Proving Temple's hypothesis for ¹Σ⁺, ³Σ⁺ and ³Π in Li₂He⁶⁺ (line with spacings R and 3R/2, R = 1 bohr)

Two electrons move in the continuum around fixed nuclei: Li(1), He and Li(2) lie on a line in that order, with spacings R and 3R/2, where R = 1. In atomic units Ĥ = h₁ + h₂ + 1/r₁₂, with h = −∇²/2 − 3/r_Li(1) − 2/r_He − 3/r_Li(2). Energies omit the nuclear repulsion, 6/1 + 6/1.5 + 9/2.5 = 13.6. The point group is C∞v, of whose rotations about the z axis only multiples of 45° are used to sort the states. In each of the sectors ¹Σ⁺ (totally symmetric), ³Σ⁺ and ³Π (transforming like x), the levels are E₀ ≤ E₁ ≤ …, with each multiplet counted once. How much repulsion must a bound on E₁ keep for Temple's inequality to bound E₀?

Bounds are rounded outwards (lower ones and ρ down, upper ones up). Gaps and widths come from the printed numbers, and the gaps are rounded up.

For a normalized ψ of K symmetrized correlated Gaussians, λ = ⟨Ĥ⟩ is an upper bound and r = (Ĥ − λ)ψ is the residual. If λ < ρ ≤ E₁, then (Ĥ − E₀)(Ĥ − ρ) ≥ 0, which gives Temple's E₀ ≥ λ − ‖r‖²/(ρ − λ). Even with half its kinetic energy, h is certified to stay above −14.4. So with T the electrons' kinetic energy and any s > 0, Ĥ + c ≥ (T + s)/2 for c = 28.8 + s/2. Dividing the product by Ĥ + c discounts the residual's short wavelengths, and gives the weighted bound E₀ ≥ λ − μ(ρ + c)/(ρ − λ) for a certified μ ≥ 2⟨r|(T + s)⁻¹|r⟩. Both norms are rounded up far enough to cover the rounding of λ.

The states of h below −2.06 are counted by the eigenvalues above 1 of its Birman–Schwinger kernel. Expanding that in 1518 Sturmians, with a bound on the rest, shows that eigenvalue number 18 is at most 0.959, so there are only 17: 7×σ + 4×π + δ. Gaussian orbitals |i⟩ approximate those, and 5×σ + 3×π + δ more, marked °, allow for correlation. Bounds on their residuals prove h ≥ Σ eᵢ|i⟩⟨i| − 2.06(1 − P), where P projects on all 30. These are the main ones used below, with their radius about the centre of charge, their mean inverse distance from each kind of centre (which shows where they sit) and their e:

orbital | √⟨r²⟩ | ⟨1/r_Li(1)⟩ | ⟨1/r_He⟩ | ⟨1/r_Li(2)⟩ | e
1σ | 1.12 | 2.57 | 1.40 | 0.48 | −7.990
2σ | 1.34 | 0.55 | 0.76 | 2.77 | −7.115
3σ | 1.01 | 1.40 | 1.94 | 0.90 | −5.822
1π | 1.38 | 0.81 | 0.93 | 0.58 | −4.020
4σ | 1.8 | 0.72 | 0.86 | 0.62 | −3.371
2π | 1.8 | 0.64 | 0.65 | 0.76 | −3.220
5σ | 1.9 | 0.67 | 0.75 | 0.82 | −2.998
6σ | 2.2 | 0.72 | 0.57 | 0.69 | −2.815
3π | 2.4 | 0.55 | 0.61 | 0.50 | −2.315
4π | 2.5 | 0.50 | 0.49 | 0.47 | −2.152
8σ° | 1.8 | 0.98 | 1.48 | 0.74 | −1.718
5π° | 1.9 | 0.77 | 0.68 | 0.91 | −1.598

Without repulsion a configuration has its bare energy, the sum of its e. A state with an electron outside P is only known to lie above −7.990 − 2.06 = −10.050, a ceiling on every bound from these orbitals. Bazley's projection restores part of the repulsion: by Cauchy–Schwarz, 1/r₁₂ is at least the operator that is (Q r₁₂ Q)⁻¹ on a set Q of configurations and 0 elsewhere, so that replacement lowers every level. A bound is set either by an eigenvalue of the matrix inside Q or by something left outside. Q starts from the lowest two configurations. Each later step adds the lowest one outside if that holds the bound down, and otherwise the one that gains most at that step. The first few give a certificate: with their bare energies D on a diagonal and a rounded matrix M ≥ Q r₁₂ Q, completing squares in D + M⁻¹ − x leaves as many negative ones as there are eigenvalues below x. That is done with the exact M⁻¹ and shown rounded, without terms under 0.0005, and rounding M and x can leave it a little below the table's row for the same configurations. The conclusions use each table's last row, and not these short certificates. Each table also shows how far below λ the two bounds on E₀ fall with that ρ, rounded up.

¹Σ⁺ has 12·13/2 (σ⊗σ) + 7·8/2 (π⊗π) + 2·3/2 (δ⊗δ) = 109 configurations. With K = 256 (32 s), λ = −14.72891, ‖r‖² = 0.749, s = 5, c = 31.3 and μ = 2.59×10⁻⁵.

added to Q | its bare energy | ρ set by | ρ | ρ − λ | Temple gap | weighted gap
nothing |  | 1σ 2σ | −15.105 | −0.37609 | no bound | no bound
(1σ)² | −7.990 − 7.990 = −15.980 | Q's matrix | −14.806 | −0.07709 | no bound | no bound
1σ 2σ | −7.990 − 7.115 = −15.105 | Q's matrix | −14.521 | 0.20791 | 3.61 | 0.00210
1σ 3σ | −7.990 − 5.822 = −13.812 | Q's matrix | −14.490 | 0.23891 | 3.14 | 0.00183
(3σ)² | −5.822 − 5.822 = −11.644 | Q's matrix | −14.477 | 0.25191 | 2.98 | 0.00173
1σ 4σ | −7.990 − 3.371 = −11.361 | Q's matrix | −14.468 | 0.26091 | 2.88 | 0.00168
1σ 6σ | −7.990 − 2.815 = −10.805 | Q's matrix | −14.461 | 0.26791 | 2.80 | 0.00163
all 109 |  | Q's matrix | −14.383 | 0.34591 | 2.17 | 0.00127

In this order it takes two configurations to lift ρ above λ. For the first three, with x = −14.491:

rows of M | rows of M⁻¹, to four decimals | diagonal of D + M⁻¹ − x
0.852  −0.247  −0.090 | 1.2454  0.1833  0.1760 | −0.2436
−0.247  2.079  −0.417 | 0.1833  0.5487  0.2290 | −0.0653
−0.090  −0.417  1.071 | 0.1760  0.2290  1.0377 | 1.7167

The quadratic form is about 1.717(v₃ + 0.103v₁ + 0.133v₂)² − 0.262(v₁ − 0.611v₂)² + 0.0017v₂². Outside Q nothing is below (2σ)² at −14.230, so E₁ ≥ −14.491, against the table's −14.490.

³Σ⁺ has 12·11/2 (σ⊗σ) + 7·6/2 (π⊗π) + 2·1/2 (δ⊗δ) = 88 configurations. With K = 256 (31 s), λ = −14.6209436, ‖r‖² = 0.493, s = 5, c = 31.3 and μ = 7.25×10⁻⁶.

added to Q | its bare energy | ρ set by | ρ | ρ − λ | Temple gap | weighted gap
nothing |  | 1σ 3σ | −13.812 | 0.8089436 | 0.610 | 0.0001568
1σ 2σ | −7.990 − 7.115 = −15.105 | 1σ 3σ | −13.812 | 0.8089436 | 0.610 | 0.0001568
1σ 3σ | −7.990 − 5.822 = −13.812 | Q's matrix | −13.057 | 1.5639436 | 0.316 | 0.0000846
3σ 4σ | −5.822 − 3.371 = −9.193 | Q's matrix | −13.048 | 1.5729436 | 0.314 | 0.0000842
1σ 5σ | −7.990 − 2.998 = −10.988 | Q's matrix | −13.041 | 1.5799436 | 0.313 | 0.0000838
1σ 4σ | −7.990 − 3.371 = −11.361 | Q's matrix | −13.036 | 1.5849436 | 0.312 | 0.0000836
3σ 8σ° | −5.822 − 1.718 = −7.540 | Q's matrix | −13.031 | 1.5899436 | 0.311 | 0.0000834
all 88 |  | Q's matrix | −12.983 | 1.6379436 | 0.301 | 0.0000811

Dropping the repulsion already gives ρ > λ. For the first three, with x = −13.049:

rows of M | rows of M⁻¹, to four decimals | diagonal of D + M⁻¹ − x
2.220  −0.251  −0.008 | 0.4602  0.0863  0.0104 | −1.5958
−0.251  1.361  −0.188 | 0.0863  0.7610  0.0749 | −0.0020
−0.008  −0.188  1.919 | 0.0104  0.0749  0.5285 | 4.3845

The quadratic form is about 4.384(v₃ + 0.002v₁ + 0.017v₂)² − 1.596(v₁ − 0.054v₂)² + 0.0014v₂². Outside Q nothing is below 2σ 3σ at −12.937, so E₁ ≥ −13.049, against the table's −13.048.

³Π has 12·7 (σ⊗π) + 7·2 (π⊗δ) = 98 configurations. With K = 256 (60 s), λ = −11.30535, ‖r‖² = 0.528, s = 10, c = 33.8 and μ = 5.60×10⁻⁵. This ψ also reaches ³Φ, which Bazley's bound puts above −10.050.

added to Q | its bare energy | ρ set by | ρ | ρ − λ | Temple gap | weighted gap
nothing |  | 1σ 2π | −11.210 | 0.09535 | 5.54 | 0.01327
1σ 1π | −7.990 − 4.020 = −12.010 | 1σ 2π | −11.210 | 0.09535 | 5.54 | 0.01327
1σ 2π | −7.990 − 3.220 = −11.210 | 2σ 1π | −11.135 | 0.17035 | 3.10 | 0.00746
2σ 1π | −7.115 − 4.020 = −11.135 | Q's matrix | −10.699 | 0.60635 | 0.871 | 0.00214
1σ 5π° | −7.990 − 1.598 = −9.588 | Q's matrix | −10.688 | 0.61735 | 0.856 | 0.00210
2σ 3π | −7.115 − 2.315 = −9.430 | Q's matrix | −10.684 | 0.62135 | 0.850 | 0.00209
1σ 4π | −7.990 − 2.152 = −10.142 | Q's matrix | −10.680 | 0.62535 | 0.845 | 0.00208
all 98 |  | Q's matrix | −10.654 | 0.65135 | 0.811 | 0.00199

Dropping the repulsion already gives ρ > λ. For the first three, with x = −10.7:

rows of M | rows of M⁻¹, to four decimals | diagonal of D + M⁻¹ − x
1.568  −0.345  −0.045 | 0.6630  0.1119  0.0204 | −0.6470
−0.345  2.062  −0.095 | 0.1119  0.5049  0.0268 | −0.0051
−0.045  −0.095  1.979 | 0.0204  0.0268  0.5071 | 0.0721

The quadratic form is about −0.647(v₁ − 0.173v₂ − 0.032v₃)² + 0.0727(v₃ + 0.417v₂)² + 0.0016v₂². Outside Q nothing is below 2σ 2π at −10.335, so E₁ ≥ −10.7, against the table's −10.699.

Below, E₀ is enclosed by λ and the smallest gap. Separate Ritz calculations bound E₁ from above. The width of E₀'s enclosure is given relative to the ionization energy (the ion's ground energy, from a separate trial function, less this level's upper bound: −7.988 + 14.728 = 6.740 for ¹Σ⁺, −7.988 + 14.620 = 6.632 for ³Σ⁺, −7.988 + 11.305 = 3.317 for ³Π).

sector | leading configurations of E₀ → E₁ (uncertified) | E₀ | width | E₁ | E₁ − E₀
¹Σ⁺ | 1σ 2σ (57%) → (1σ)² (54%) | [−14.73018, −14.72891] | 0.019% | [−14.383, −14.310] | [0.345, 0.421]
³Σ⁺ | 1σ 2σ (99%) → 1σ 3σ (99%) | [−14.6210247, −14.6209436] | 0.0012% | [−12.983, −12.965] | [1.637, 1.657]
³Π | 1σ 1π (94%) → 1σ 2π (65%) | [−11.30734, −11.30535] | 0.060% | [−10.654, −10.635] | [0.651, 0.673]

The second Ritz value of ψ's Gaussians, −10.614 in ³Π, is above E₁ and would be a false ρ. The lowest triplet is ³Σ⁺, as the same methods give ³Π ≥ −11.30734 and at least −10.050 in every other sector.